How densely can bosons fill a Landau level with some angular momenta forbidden?

Two species of bosons, in equal numbers, occupy one Landau level of the infinite plane, with magnetic length 1, and m is a pair's relative angular momentum. We bound the greatest filling ν, in particles per flux quantum, at which (a) no like pair has m = 0, and no unlike pair m = 0 or 1; (b) no like pair has m = 0 or 2, and no unlike pair m = 2 or 3; (c) no like pair has m = 0 or 4, and no unlike pair m = 0, 1, 2 or 3.

Ceilings on ν are rounded up, and ratios come from the printed numbers.

A particle has on average aₘ ≥ 0 partners of relative angular momentum m in its own species, and bₘ ≥ 0 in the other. The guiding centres Rⱼ have three nonnegative structure factors s = ⟨|Σⱼσⱼ exp(ik·Rⱼ)|²⟩/N, averaged over angles. In s₊, σ = 1 and the mean density's peak is removed; in s₋, σ = ±1 by species; and in sₓ, σ flips the species. With [f] = ∫s f exp(−x/2) dx, x = k² and Laguerre's Lₘ(x),

aₘ = ν − 2(−1)ᵐ + ([Lₘ]₊ + [Lₘ]₋)/2, bₘ = ν + ([Lₘ]₊ − [Lₘ]₋)/2, [Lₘ]ₓ = (−1)ᵐ(2 + bₘ).

The last relation holds because swapping a pair's labels is, by the statistics, swapping its positions. Likewise aₘ = 0 for odd m. A nonnegative function has a nonnegative moment, and adding amplitudes until only ν is left caps ν. Interval arithmetic proves each inequality for all x ≥ 0.

(a) a₀ = b₀ = b₁ = 0. Laughlin's Π(zᵢ − zⱼ)², with the species apart, reaches ν = 1/2.
W₊ = 0.86L₀ + 0.15L₁ − 0.02L₃ = 0.99 − 0.09x − 0.06x²/2 + 0.02x³/6 ≥ 0

x | 0.5 | 1 | 2 | 5 | 5.4 | 7.4 | 10 | 15
W₊ | 0.938 | 0.873 | 0.717 | 0.207 | 0.154 | 0.032 | 0.423 | 4.140

So 0 ≤ [W₊]₊ + 0.02b₃ = 1.46 − 1.98ν, and ν ≤ 0.7374.

(b) a₀ = a₂ = b₂ = b₃ = 0. Laughlin's Π(zᵢ − zⱼ)⁴, with the species apart, reaches ν = 1/4.
W₊ = 0.5165L₀ + 0.2305L₁ + 0.199L₂ + 0.0615L₃ − 0.0075L₅ = 1 − 0.7755x + 0.3085x²/2 + 0.0135x³/6 − 0.0375x⁴/24 + 0.0075x⁵/120 ≥ 0
W₋ = 0.5165L₀ + 0.2305L₁ + 0.109L₂ + 0.0285L₃ − 0.0045L₅ = 0.88 − 0.5115x + 0.1495x²/2 + 0.0165x³/6 − 0.0225x⁴/24 + 0.0045x⁵/120 ≥ 0

x | 0.5 | 1 | 2.6 | 2.7 | 3.7 | 7 | 9.8 | 13.5
W₊ | 0.651 | 0.380 | 0.002 | 0.001 | 0.107 | 1.200 | 1.569 | 0.305
W₋ | 0.643 | 0.445 | 0.065 | 0.054 | 0.0004 | 0.285 | 0.377 | 0.040

So 0 ≤ [W₊]₊ + [W₋]₋ + 0.003b₅ = 1.604 − 2ν, and ν ≤ 0.8020.

(c) a₀ = a₄ = b₀ = b₁ = b₂ = b₃ = 0. Halperin's state, with powers 6 (like) and 4 (unlike), reaches ν = 1/5.
W₊ = 0.805L₀ + 0.18L₁ + 0.0225L₂ − 0.008L₃ + 0.0005L₄ = 1 − 0.203x + 0.0015x²/2 + 0.006x³/6 + 0.0005x⁴/24 ≥ 0
W₋ = 0.062L₀ − 0.027L₁ − 0.0225L₂ − 0.012L₃ + 0.0005L₄ = 0.001 + 0.106x − 0.0555x²/2 + 0.01x³/6 + 0.0005x⁴/24 ≥ 0
Y = 0.001L₀ ≥ 0

x | 0.5 | 1.2 | 2 | 4 | 6.8 | 7.4 | 10 | 15
W₊ | 0.899 | 0.759 | 0.605 | 0.269 | 0.013 | 0.007 | 0.253 | 2.553
W₋ | 0.047 | 0.091 | 0.116 | 0.093 | 0.007 | 0.004 | 0.161 | 2.027
Y | 0.001 | 0.001 | 0.001 | 0.001 | 0.001 | 0.001 | 0.001 | 0.001

So 0 ≤ [W₊]₊ + [W₋]₋ + [Y]ₓ = 1.472 − 2ν, and ν ≤ 0.7360.

Optimized ceilings on ν follow, first from the pair constraints up to a given m, and last with one group of them left out.

Constraints | (a) | (b) | (c) | Time
m ≤ 1 | 1.0001 | – | – | 0.02 s
m ≤ 3 | 0.7288 | 1.0001 | – | 0.08 s
m ≤ 4 | – | – | 0.7288 | 0.06 s
m ≤ 5 | 0.6961 | 0.8007 | 0.6961 | 0.08 s
m ≤ 7 | 0.6948 | 0.7835 | 0.6949 | 0.1 s
m ≤ 11 | 0.6935 | 0.7814 | 0.6919 | 0.2 s
m ≤ 15 | 0.6923 | 0.7791 | 0.6895 | 0.3 s
m ≤ 19 | 0.6923 | 0.7790 | 0.6894 | 0.4 s
m ≤ 19 without the statistics' zeros | 1.0001 | 1.3210 | 1.0001 | –
m ≤ 19 without aₘ ≥ 0 | 0.7276 | 0.7938 | 0.6936 | –
m ≤ 19 without bₘ ≥ 0 | 0.7500 | 0.7882 | 0.6917 | –
m ≤ 19 without sₓ ≥ 0 | 0.6923 | 0.7790 | 0.6894 | –

So the greatest filling lies (a) between 1/2 and 0.6923, a ratio of 1.38; (b) between 1/4 and 0.7790, a ratio of 3.12; (c) between 1/5 and 0.6894, a ratio of 3.45. With pair constraints alone, the relaxations' optima begin with these uncertified amplitudes, where 0 means under 0.0005:

m | 0 | 1 | 2 | 3 | 4 | 5 | 6 | 7 | 8 | 9
(a) aₘ | 0 | 0 | 3.77 | 0 | 0 | 0 | 0 | 0 | 3.44 | 0
(a) bₘ | 0 | 0 | 1.75 | 0 | 0 | 0 | 0 | 5.12 | 1.14 | 0
(b) aₘ | 0 | 0 | 0 | 0 | 5.54 | 0 | 0 | 0 | 0.50 | 0
(b) bₘ | 0.85 | 1.19 | 0 | 0 | 2.08 | 0 | 0 | 4.76 | 0 | 0
(c) aₘ | 0 | 0 | 5.45 | 0 | 0 | 0 | 2.04 | 0 | 8.05 | 0
(c) bₘ | 0 | 0 | 0 | 0 | 0 | 0 | 0 | 0 | 0 | 0